Temple's bound by hand for the lowest S level of charges −2, −1, +4 with masses 8, 1, ∞

Particles 1, 2 and 3 have charges −2, −1, +4 and masses 8, 1, ∞, and move in continuous space. With ħ = 1,
H = p₁²/16 + p₂²/2 − 8/r₁ − 4/r₂ + 2/r₁₂,
where r₁ and r₂ are measured from particle 3.
The S sector has L = 0 and even parity. Its continuum starts at E∞ = −256, the 1s energy of the pair (1, 3). Enclose its lowest level E₁ with a single exponential, relative to the binding energy B = E∞ − E₁.

Bounds are rounded outwards (lower ones down, upper ones up). Gaps and the final percentages come from the printed numbers.

The next level. Removing the positive term 2/r₁₂ lowers the first levels to −264 (1s1s), −258 (1s2s), −256.88888… (1s3s) and −256.5 (1s4s). On 1s1s, 1s2s and 1s3s, r₁₂ has the matrix D ≈ [0.3760, −0.1395, −0.06079; −0.1395, 1.500, −0.4627; −0.06079, −0.4627, 3.375], and by Cauchy–Schwarz 1/r₁₂ is at least the operator that is D⁻¹ on them and 0 elsewhere (Bazley's projection). Adding 2D⁻¹ to their energies gives [−258.43968, 0.57220, 0.17860; 0.57220, −256.54891, 0.20925; 0.17860, 0.20925, −256.26438], with eigenvalues −258.605, −256.582 and −256.066. 1s4s and the higher states stay put, so, rounding down, E₂ ≥ −256.59. With no level in between, (H − E₁)(H + 256.59) ≥ 0, which is Temple's E₁ ≥ ⟨H⟩ − σ²/(−256.59 − ⟨H⟩) for a state with ⟨H⟩ < −256.59 and variance σ².

An uncorrelated function. Take φ = exp(−64r₁ − 0.6r₂), with θᵢ the angle at particle i:
Hφ/φ = −256.18 − 3.4/r₂ + 2/r₁₂.
Here ⟨1/r₂⟩ = 0.6 and ⟨1/r₁₂⟩ ≈ 0.5999, so ⟨H⟩ ≈ −256.1800 − 2.0400 + 1.1998 = −257.0202, which rounds up to −257.020. Also ⟨1/r₁₂²⟩ ≈ 0.7190, ⟨1/r₂²⟩ = 0.72 and ⟨1/(r₂r₁₂)⟩ ≈ 0.7100. The covariances of 1/r₂ and 1/r₁₂ are
[0.3600, 0.3501; 0.3501, 0.3591].
Weighted by the coefficients in Hφ/φ, the diagonal gives 4.162 + 1.436 and the cross terms −4.761, so σ² ≈ 0.837. Subtracting 0.837/0.43 gives −258.967 ≤ E₁ ≤ −257.020.

For scale, a separate calculation with 111 Hylleraas terms gives −258.00916 ≤ E₁ ≤ −258.00878, whose upper end gives B ≈ 2.01. These are several choices of exp(−αr₁ − βr₂ + γr₁₂), some tuned on a coarse grid:
choice | α, β, γ | E₁ ≤ | σ² | E₁ ≥ | gap/B
hydrogenic | 64, 4, 0 | −256.053 | 60.8 | none, as ⟨H⟩ > −256.59 | –
tuned for ⟨H⟩ at γ = 0 | 64, 2, 0 | −258.007 | 2.539 | −259.799 | 0.89
tuned for Temple at γ = 0 | 64, 0.6, 0 | −257.020 | 0.837 | −258.967 | 0.97
tuned for ⟨H⟩ | 64, 2, 0 | −258.007 | 2.539 | −259.799 | 0.89
tuned for Temple | 64, 0.6, 0 | −257.020 | 0.837 | −258.967 | 0.97
exact cusps | 64, 4, 16/9 | −257.795 | 67.1 | −313.5 | 28

One more term, ψ = (1 + t f) exp(−64r₁ − 0.6r₂), with t chosen for the lower bound:
f | t | E₁ ≤ | σ² | E₁ ≥ | gap/B
r₂² | −0.011 | −257.0957 | 0.932 | −258.939 | 0.92
The table leaves out f = r₁₂, r₁₂², r₁r₂ cos θ₃, (r₁ − r₂)², r₁r₂, r₁, r₂ and (r₁₂ − r₂), each of which removes under 3% of the lower bound's error. For f = r₂², in Lehmann's form, E₁ ≥ −256.59 + ‖(H + 256.59)ψ‖²/⟨ψ|H + 256.59|ψ⟩ ≈ −256.59 − (1.0224 + 2.6643t + 15.324t²)/(0.43021 + 0.16667t − 39.236t²), which at t = −0.011 is at least −258.939.

Measured from −258.00878, that function's upper bound is 45% of B higher and its lower bound 46% lower, against 300% without repulsion. Bazley's small matrix itself gives E₁ ≥ −258.61, which is 30% lower, and so beats every Temple bound from these one- and two-term functions.